Certified correlations of the spin-(2, ½) XXZ bond-alternating chain with single-ion anisotropy

Each cell n ∈ ℤ has spins aₙ and bₙ of lengths 2 and ½ (ħ = 1), and

H = Σₙ [−(aˣₙbˣₙ + aʸₙbʸₙ) + 0.5 aᶻₙbᶻₙ + bˣₙaˣₙ₊₁ + bʸₙaʸₙ₊₁ − 0.5 bᶻₙaᶻₙ₊₁ + 0.25 (aᶻₙ)²].

Bound the mean of O = aᶻₙbᶻₙ, averaged over n, in every ground state, and then other correlations.

Bounds are rounded outwards (lower ones down, upper ones up). Widths come from the printed bounds.

The spectrum of O runs from −1 to 1. A matrix-product state of bond dimension χ = 48 has energy at most U = −2.0179 per cell. A ground state of H is a trial state for H + tΣₙO, so if that operator's energy is at least L(t), then t⟨O⟩ ≥ L(t) − U.

For t = 2, that operator is the sum of the translates of

K = −(aˣ₁bˣ₁ + aʸ₁bʸ₁) + 2.5 aᶻ₁bᶻ₁ + bˣ₁aˣ₂ + bʸ₁aʸ₂ − 0.5 bᶻ₁aᶻ₂ + 0.3 (aᶻ₁)² − 0.05 (aᶻ₂)².

The lowest sectors of K begin at −2.573 for total Sᶻ = ±½, −2.493 for ±3/2 and −2.151 for ±5/2. So ⟨O⟩ ≥ (−2.573 + 2.0179)/2 ≥ −0.278.

For t = −2, take

K = −(aˣ₁bˣ₁ + aʸ₁bʸ₁) − 1.5 aᶻ₁bᶻ₁ + bˣ₁aˣ₂ + bʸ₁aʸ₂ − 0.5 bᶻ₁aᶻ₂ + (5/48) (aᶻ₁)² + (7/48) (aᶻ₂)².

The lowest sectors of K begin at −1.885 for total Sᶻ = ±½, −1.832 for ±3/2 and −1.713 for ±5/2. So ⟨O⟩ ≤ (−1.885 + 2.0179)/(−2) ≤ −0.066.

Averaged over translations, any state's density matrix on the consecutive sites a₁, b₁, a₂, b₂, a₃, b₃ (written a₁…b₃) has equal marginals on its first and last four spins. Minimizing the energy over all such matrices, at round values of t picked with hindsight from the optimization below, gives:

t | L(t) | ⟨O⟩
−2 | −1.859 | ≤ −0.079
−1 | −1.925 | ≤ −0.092
−0.5 | −1.981 | ≤ −0.073
0.5 | −2.136 | ≥ −0.237
1 | −2.235 | ≥ −0.218
2 | −2.494 | ≥ −0.239

With t optimized for each side, and shown rounded, the interval closes as follows. Each row rests on separate certificates, which are not printed. Widths are fractions of the operator's spectral range.

best cluster tried of each length, by L(0) | L(0) | best t (lower, upper) | ⟨O⟩ | width | time
a₁b₁a₂ | −2.113 | 1.58, −1.79 | −0.271 to −0.067 | 10% | 0.2 s
a₁…b₂ | −2.113 | 1.58, −1.79 | −0.271 to −0.067 | 10% | 0.3 s
a₁…a₃ | −2.061 | 1.13, −1.349 | −0.223 to −0.086 | 6.9% | 1 s
a₁…b₃ | −2.051 | 1.02, −1.07 | −0.217 to −0.093 | 6.2% | 7 s

Without any U, a₁…b₃ allows −1 to 1; with U = −1.787 (χ = 1), −0.352 to 0.028; with U = −1.997 (χ = 2), −0.235 to −0.076.

The same method bounds other means. The last two columns, from the density matrix that gives L(0) and from the trial state, are uncertified.

operator | spectral range | proved on a₁…b₃ | width | at L(0) | trial state
aˣₙbˣₙ + aʸₙbʸₙ | 2.45 | 1.058 to 1.191 | 5.4% | 1.144 | 1.134
aᶻₙbᶻₙ | 2 | −0.217 to −0.093 | 6.2% | −0.155 | −0.153
bˣₙaˣₙ₊₁ + bʸₙaʸₙ₊₁ | 2.45 | −1.110 to −0.889 | 9.0% | −1.016 | −0.997
bᶻₙaᶻₙ₊₁ | 2 | −0.138 to −0.002 | 6.8% | −0.076 | −0.071
(aᶻₙ)² | 4 | 0.431 to 0.823 | 9.8% | 0.593 | 0.616
aᶻₙaᶻₙ₊₁ | 8 | −0.324 to −0.051 | 3.4% | −0.165 | −0.121
aˣₙaˣₙ₊₁ + aʸₙaʸₙ₊₁ | 9.38 | −4.208 to −3.343 | 9.2% | −3.902 | −3.732
bᶻₙbᶻₙ₊₁ | 0.5 | −0.036 to 0.028 | 13% | −0.004 | −0.004
bˣₙbˣₙ₊₁ + bʸₙbʸₙ₊₁ | 1 | −0.267 to −0.187 | 8.0% | −0.231 | −0.222

These averages over n have consequences. The spins aₙ and bₙ are entangled for at least some n, as 1.058 > 1, the limit for separable states. The term −0.5 bᶻₙaᶻₙ₊₁ has a positive mean energy, at least 0.0010. The sign of ⟨bᶻₙbᶻₙ₊₁⟩ stays open.